A moment bootstrap for the t–J model on the chain of linked squares at n = 1/2

Spin-½ electrons move on an infinite one-dimensional lattice with sites A, B, C and D in each cell, and the operators c are projected so that no site is doubly occupied. Each cell's bonds, with the far end's cell offset in brackets, are of two types:
  α (in squares): A–B, A–C, B–D, C–D
  β (links): D–A(1)
Coordination numbers are 3 for A and D, and 2 for B and C.

  H = Σ_bonds [−t T_ij + J(S_i·S_j − (1/4) n_i n_j)],

with T_ij = Σ_σ (c†_iσ c_jσ + h.c.), n_i = n_i↑ + n_i↓ and S_i the spin at i. Here t = 1 and J = 1. There are n = 1/2 electrons per site, or 2 per cell, and e is the ground-state energy per site. Which families of operators raise the lower bound on e most?

Bounds on e are rounded outwards (lower ones down, upper ones up), and a tiny safety margin can shift even round values. Gaps and percentages come from the rounded bounds.

For any operators O_a, the matrix ⟨O_a† O_b⟩ is positive semidefinite. The expectation values (moments) of a ground state averaged over the symmetries of H obey this. So the least energy of all symmetric moments that do, and that have the given density, is a lower bound, which a sum of squares certifies. Sites are named by position, so B1 is site B of cell 1. The equations of motion
  [c↑(A1), H] = −[c↑(D0) + c↑(B1) + c↑(C1)] − 0.25 [n(D0) + n(B1) + n(C1)] c↑(A1) + 0.5([S(D0) + S(B1) + S(C1)]·σ c(A1))↑ + 0.5 n(A1) [c↑(D0) + c↑(B1) + c↑(C1)] − (S(A1)·σ [c(D0) + c(B1) + c(C1)])↑,
  [c↑(B0), H] = −[c↑(A0) + c↑(D0)] − 0.25 [n(A0) + n(D0)] c↑(B0) + 0.5([S(A0) + S(D0)]·σ c(B0))↑ + 0.5 n(B0) [c↑(A0) + c↑(D0)] − (S(B0)·σ [c(A0) + c(D0)])↑
suggest which O to try, with σ the Pauli matrices.

Positive density matrices on single bonds, kept throughout, give e ≥ −1.25001. At that optimum the amplitudes g = ⟨c†_i↑ c_j↑⟩ around site A have Σg² = 2 × 0.2500² + 0.2499² ≈ 0.187, about at Pauli's limit ⟨n↑⟩(1 − ⟨n↑⟩) = 0.250 × 0.750 ≈ 0.188. Operators are taken from windows: those of radius 0 to 7, counted in bonds, around the sites D0 A1 hold 2, 6, 8, 10, 14, 16, 18 and 22 sites. Taking as O every c_i and c†_i in the largest window gives −1.08546. That optimum has Σg² = 2 × 0.178² + 0.185² ≈ 0.098. The site is empty, spin up or spin down with probabilities 0.402, 0.299 and 0.299, and Cauchy–Schwarz limits Σg² to 0.402 × 0.299 ≈ 0.120. With windows of radius 0, 1, 2, 3, 5 and 7 this bound is −1.25001, −1.16727, −1.09626, −1.09151, −1.08650 and −1.08546.

Upper bounds come from trial states. Uncorrelated sites, filled at random, have energy −5/64. A Fermi sea with one fixed spin direction on each site (hardly any net spin) gives e ≤ −0.62151. Matrix-product states of bond dimension 16 and 40 give e ≤ −0.90900 and −0.90919. A gap is the distance from a lower bound to −0.90919, relative to the energy −5/64 + 0.90919 ≈ 0.83107 gained over the uncorrelated sites.

Each round now tries every remaining family and keeps the best. One-site operators fill the window of radius 5, and the others that of radius 4, which has 15 bonds. Here a pair i, j is a bond; a triple i, j, k is any three connected sites; l is two bonds from i; ñ_i = n_i − 2/3. Adjoints and all spin components are included. The 5-site ρ is the density matrix of the sites A0 B0 C0 D0 A1. A ground state also has ⟨[H, O]⟩ = 0, which is tried for number-conserving O of low degree whose equation needs no new moments. Each entry is the rise of the rounded lower bound, in percent of the distance 0.17627 from −1.08546 to the upper bound, and 0 stands for anything under 0.05.
family | new moments at first | round 1 | round 2 | round 3 | round 4 | round 5 | round 6
{n_i, S_i, c†_i c_j} | 185 | 52.7 | 2.0 | 0 | 0.1 | 0 | 0
c_i c_j | 44 | 0.7 | 0 | 0 | 0 | 0 | 0
ñ_i c_j | 146 | 26.6 | 2.9 | 0.7 | 0.6 | kept | kept
S_i c_j | 212 | 84.6 | 8.0 | kept | kept | kept | kept
S_i S_j | 62 | 0 | 0 | 0 | 0 | 0 | 0
ñ_i ñ_j | 25 | 0 | 0 | 0 | 0 | 0 | 0
c_i c_j c_k | 256 | 0 | 0.1 | 0 | 0 | 0.1 | 0.2
c†_i c_l | 116 | 0 | 0 | 0 | 0 | 0 | 0
c_i c_l | 67 | 0 | 0 | 0 | 0 | 0 | 0
ñ_i c_l | 184 | 5.0 | 3.4 | 1.0 | kept | kept | kept
5-site ρ | 308 | 85.8 | kept | kept | kept | kept | kept
⟨[H, O]⟩ = 0 | 0 | no equations | 0.2 | 0 | 0.1 | 0.2 | kept
Most of what S_i c_j offered in round 1 is also supplied by 5-site ρ. Most of what {n_i, S_i, c†_i c_j} offered in round 1 is also supplied by 5-site ρ.

In the ladder each row adds to those above it. The last columns are some uncertified means at one optimum. Sums and limits use their unrounded values.
added | moments | largest matrix | seconds for this solve alone | lower bound | gap | T_ij on α | S_i·S_j on α | n_i n_j on α | T_ij on β | S_i·S_j on β | Σg² | its Cauchy–Schwarz limit
bonds only | 8 | 2 | <0.1 | −1.25001 | 41% | 1.000 | 0.000 | 0.000 | 1.000 | −0.0002 | 0.187 | 0.125
c_i | 40 | 22 | <0.1 | −1.08546 | 21% | 0.713 | −0.098 | 0.130 | 0.740 | −0.171 | 0.098 | 0.120
5-site ρ | 348 | 30 | 0.3 | −0.93414 | 3.0% | 0.644 | −0.101 | 0.162 | 0.459 | −0.074 | 0.065 | 0.124
S_i c_j | 528 | 52 | 0.7 | −0.91999 | 1.3% | 0.647 | −0.100 | 0.160 | 0.381 | −0.085 | 0.061 | 0.124
ñ_i c_l | 807 | 88 | 1 | −0.91825 | 1.1% | 0.647 | −0.100 | 0.161 | 0.375 | −0.080 | 0.061 | 0.124
ñ_i c_j | 1135 | 118 | 2 | −0.91724 | 0.97% | 0.647 | −0.101 | 0.162 | 0.377 | −0.075 | 0.061 | 0.124
⟨[H, O]⟩ = 0 | 1135 | 118 | 2 | −0.91680 | 0.92% | 0.648 | −0.101 | 0.161 | 0.371 | −0.074 | 0.061 | 0.124
c_i c_j c_k | 1306 | 118 | 3 | −0.91648 | 0.88% | 0.648 | −0.101 | 0.161 | 0.371 | −0.073 | 0.061 | 0.124
all the others at once | 2131 | 118 | 8 | −0.91556 | 0.77% | 0.647 | −0.101 | 0.162 | 0.379 | −0.063 | 0.061 | 0.124

From the bound −0.91648 after round 6, leaving out c_i costs 0.02135; 5-site ρ costs 0.00708; S_i c_j costs 0.00576; ñ_i c_j costs 0.00162; ñ_i c_l costs 0.00153; ⟨[H, O]⟩ = 0 costs 0.00055; c_i c_j c_k costs 0.00032.

The gap 0.00637 of the best bound splits among the terms of H by the difference of their uncertified means:
term | coefficient per site | mean in the bound | in the best trial state | part of the gap
T_ij on α bonds | −1 | 0.64731 | 0.65238 | −0.00507
S_i·S_j on α bonds | 1 | −0.10110 | −0.10270 | −0.00160
n_i n_j on α bonds | −0.25 | 0.16207 | 0.16159 | 0.00012
T_ij on β bonds | −0.25 | 0.37914 | 0.35181 | 0.00683
S_i·S_j on β bonds | 0.25 | −0.06250 | −0.03982 | 0.00567
n_i n_j on β bonds | −0.0625 | 0.25952 | 0.25294 | 0.00041
These approximate parts add up to 0.00636.

Result: −0.91556 ≤ e ≤ −0.90919, a gap of 0.77%. The best mean-field energy found, −0.62151, is too high by 0.28768 to 0.29405.